Ising model on the checkerboard lattice, with J₁, J₂, W and h

The infinite checkerboard lattice consists of the integer points (x, y) with x + y odd, with metric R² = x² + y². Only symmetries that also keep the grid of points with x and y both even count. Each site has a spin σ = ±1, and H = Σ J σᵢσⱼ + Σ W σᵢσⱼσₖ − Σ h σᵢ, counting each pair once, with couplings labelled by symmetry class. W acts on every image of the right triangle (1,0), (0,1), (2,1) (2 per site).

class | R² | example | pairs per site
1 | 2 | (1,0) to (0,1) | 2
2 | 4 | (−1,0) to (1,0) | 1

Bound the ground-state energy per site, E₀, for (J₁, J₂, W, h) = (3, 1, −1, 11), (4, 4, −1, 6), (3, 3, 2, 3), (4, 3, 1, 9) and (6, −1, 1, 27).

With spatial averages M = ⟨σ⟩, C = ⟨σᵢσⱼ⟩ and T = ⟨σᵢσⱼσₖ⟩, the energy per site is E = 2J₁C₁ + J₂C₂ + 2WT − hM. An inequality that holds in every state of a small cluster can be averaged over all the cluster's symmetry images. That makes it a linear constraint on these moments in any configuration, periodic or not. Below, a, b, c, … are the values on a cluster's sites, in order, and brackets give the classes of their pairs. Each step adds a constraint that the last optimum violates, and minimizes E again. The steps were picked from a wider search, with the final certificate known.

For (3, 1, −1, 11), E = −11M + 6C₁ + C₂ − 2T. Term by term, E ≥ −20 at the moments (M, C₁, C₂, T) = (1, −1, −1, 1).
On the pair a (1,0), b (0,1) [in class 1], L₁ = ⟨(1−a)(1−b)⟩ = 1 − 2M + C₁ ≥ 0. It was −2 at the last optimum; now linear programming gives E ≥ −9 at (0, −1, −1, 1).
On the right triangle a (−1,0), b (1,0), c (0,1) [ac, bc in class 1; ab in 2], ⟨(a+b+c)²⟩ = 3 + 4C₁ + 2C₂ ≥ 1, as the sum is odd, so L₂ = 1 + 2C₁ + C₂ ≥ 0. It was −2; now E ≥ −17/2 at (1/2, 0, −1, 1).
On (−1,0), (1,0) [in class 2], L₃ = ⟨(1−a)(1−b)⟩ = 1 − 2M + C₂ ≥ 0. It was −1; now E ≥ −8 at (1/3, −1/3, −1/3, 1).
On (1,0), (0,1), (2,1), add these lines, whose means follow the arrows:
  −(b + c) → −2M
  ab + ac → 2C₁
  −2abc → −2T
Over 2³ states the least sum is −2, so L₄ = 1 − M + C₁ − T ≥ 0. It was −2/3; now E ≥ −20/3 at (1/3, −1/3, −1/3, 1/3).
On the square a (0,−1), b (−1,0), c (1,0), d (0,1) [ab, ac, bd, cd in 1; ad, bc in 2], ⟨(a+b+c+d−1)²⟩ = 5 − 8M + 8C₁ + 4C₂ ≥ 1, so L₅ = 1 − 2M + 2C₁ + C₂ ≥ 0. It was −2/3; now E ≥ −13/2 at (1/2, 0, 0, 1/2).
The certificate is E + 13/2 = (7/2)L₁ + (3/4)L₃ + 2L₄ + (1/4)L₅, in which no term is negative. From above, a search of periodic cells suggests σ = −1 only where y ≡ 1 mod 4 (4-site cell). Per cell 4 of 8 and 2 of 4 pairs are antiparallel, which matches the optimum, so E₀ = −13/2.
Relative to the ordering energy (a uniformly random configuration’s energy minus this one’s), 13/2, the gap went 208%, 38%, 31%, 23%, 2.6%, 0, and dropping one constraint reopens it to 54% (L₁), 23% (L₃), 15% (L₄) or 2.6% (L₅). For general couplings the multipliers are (2W + h − 2J₂)/2 on L₁, (2J₂ + h − 4J₁ − 2W)/4 on L₃, −2W on L₄ and (4J₁ + 2J₂ + 2W − h)/4 on L₅. Varying h alone, the proof holds for 8 ≤ h ≤ 12. Below 8 the structure is beaten by σ = −1 only where x ≡ 0 mod 2 (2-site cell), with moments (0, −1, 1, 0). Above 12 it is beaten by σ = +1 everywhere, with moments (1, 1, 1, 1).

For (4, 4, −1, 6), E = −6M + 8C₁ + 4C₂ − 2T. With L₁ to L₅, E ≥ −6 at (0, 0, −1, 1).
On the square a (1,0), b (0,1), c (2,1), d (1,2), add:
  ab + ac + bd + cd → 4C₁
  −2(abc + abd + acd + bcd) → −8T
Over 2⁴ states the least sum is −4, so L₆ = 1 + C₁ − 2T ≥ 0. It was −1; now E ≥ −5 at (0, 0, −1, 1/2).
The certificate is E + 5 = (1/2)L₂ + 3L₅ + L₆ + (1/2)(1 + C₂). Take σ = −1 only where 2x + y ≡ 0, 1, 2, 5 mod 8 (8-site cell). Per cell 8 of 16 and 8 of 8 pairs are antiparallel, which matches the optimum, so E₀ = −5.
Relative to the ordering energy, 5, the gap went 20%, 0, and dropping one constraint reopens it to 20% (L₂), 33% (L₅) or 20% (L₆). The simpler choice of σ = −1 only where x ≡ 0 mod 2 (2-site cell) has moments (0, −1, 1, 0), so the certificate's nonzero term is 1 + C₂ = 2, and it lies (1/2)·2 = 1 above the lower bound.

For (3, 3, 2, 3), E = −3M + 6C₁ + 3C₂ + 4T. With L₁ to L₆, E ≥ −7 at (0, −1, 1, −1).
On the sites of L₆, add:
  ab + ac + bd + cd → 4C₁
  2(abc + abd + acd + bcd) → 8T
Over 2⁴ states the least sum is −4, so L₇ = 1 + C₁ + 2T ≥ 0. It was −2; now E ≥ −5 at (0, 0, −1, −1/2).
The certificate is E + 5 = (1/2)L₂ + (3/2)L₅ + 2L₇ + (1 + C₂). Take σ = −1 only where 2x + y ≡ 0, 1, 5, 6 mod 8 (8-site cell). Per cell 8 of 16 and 8 of 8 pairs are antiparallel, which matches the optimum, so E₀ = −5.
Relative to the ordering energy, 5, the gap went 40%, 0, and dropping one constraint reopens it to 20% (L₂), 6.7% (L₅) or 40% (L₇). As C₁ = (1/2)L₂ − (1/2)(1 + C₂), any configuration within ε of E₀ has −(1/2)ε ≤ C₁ ≤ ε.

For (4, 3, 1, 9), E = −9M + 8C₁ + 3C₂ + 2T. With L₁ to L₇, E ≥ −11/2 at (1/2, 0, 0, −1/2).
The certificate is E + 11/2 = (3/2)L₁ + (1/4)L₃ + (11/4)L₅ + L₇. Take σ = −1 only at (0,1), with periods (2,2), (2,−2) (4-site √2×√2 cell). Per cell 4 of 8 and 2 of 4 pairs are antiparallel, which matches the optimum, so E₀ = −11/2.
Relative to the ordering energy, 11/2, dropping one constraint reopens the gap to 27% (L₁), 9.1% (L₃), 33% (L₅) or 27% (L₇). For general couplings the multipliers are (h − 2J₂)/2 on L₁, (2J₂ + 2W + h − 4J₁)/4 on L₃, (4J₁ + 2J₂ − 2W − h)/4 on L₅ and W on L₇. Varying h alone, the proof holds for 8 ≤ h ≤ 20. Below 8 the structure is beaten by σ = −1 only where x ≡ 0 mod 2 (2-site cell), with moments (0, −1, 1, 0).

For (6, −1, 1, 27), E = −27M + 12C₁ − C₂ + 2T. With L₁ to L₇, E ≥ −18 at (1, 1, 1, −1).
On the sites of L₄, add:
  −(b + c) → −2M
  −(ab + ac) → −2C₁
  2abc → 2T
Over 2³ states the least sum is −2, so L₈ = 1 − M − C₁ + T ≥ 0. It was −2; now E ≥ −31/2 at (1/2, 0, 1, −1/2).
The certificate is E + 31/2 = (103/8)L₁ + (3/8)L₇ + (5/4)L₈ + (1 − C₂). Take σ = −1 only where y ≡ 0 mod 4 (4-site cell). Per cell 4 of 8 and 0 of 4 pairs are antiparallel, which matches the optimum, so E₀ = −31/2.
Relative to the ordering energy, 31/2, the gap went 16%, 0, and dropping one constraint reopens it to 81% (L₁), 3.2% (L₇) or 16% (L₈). The simpler choice of σ = +1 everywhere has moments (1, 1, 1, 1), so the certificate's nonzero term is L₇ = 4, and it lies (3/8)·4 = 3/2 above the lower bound.

The searches whose results were kept took 0.4 s.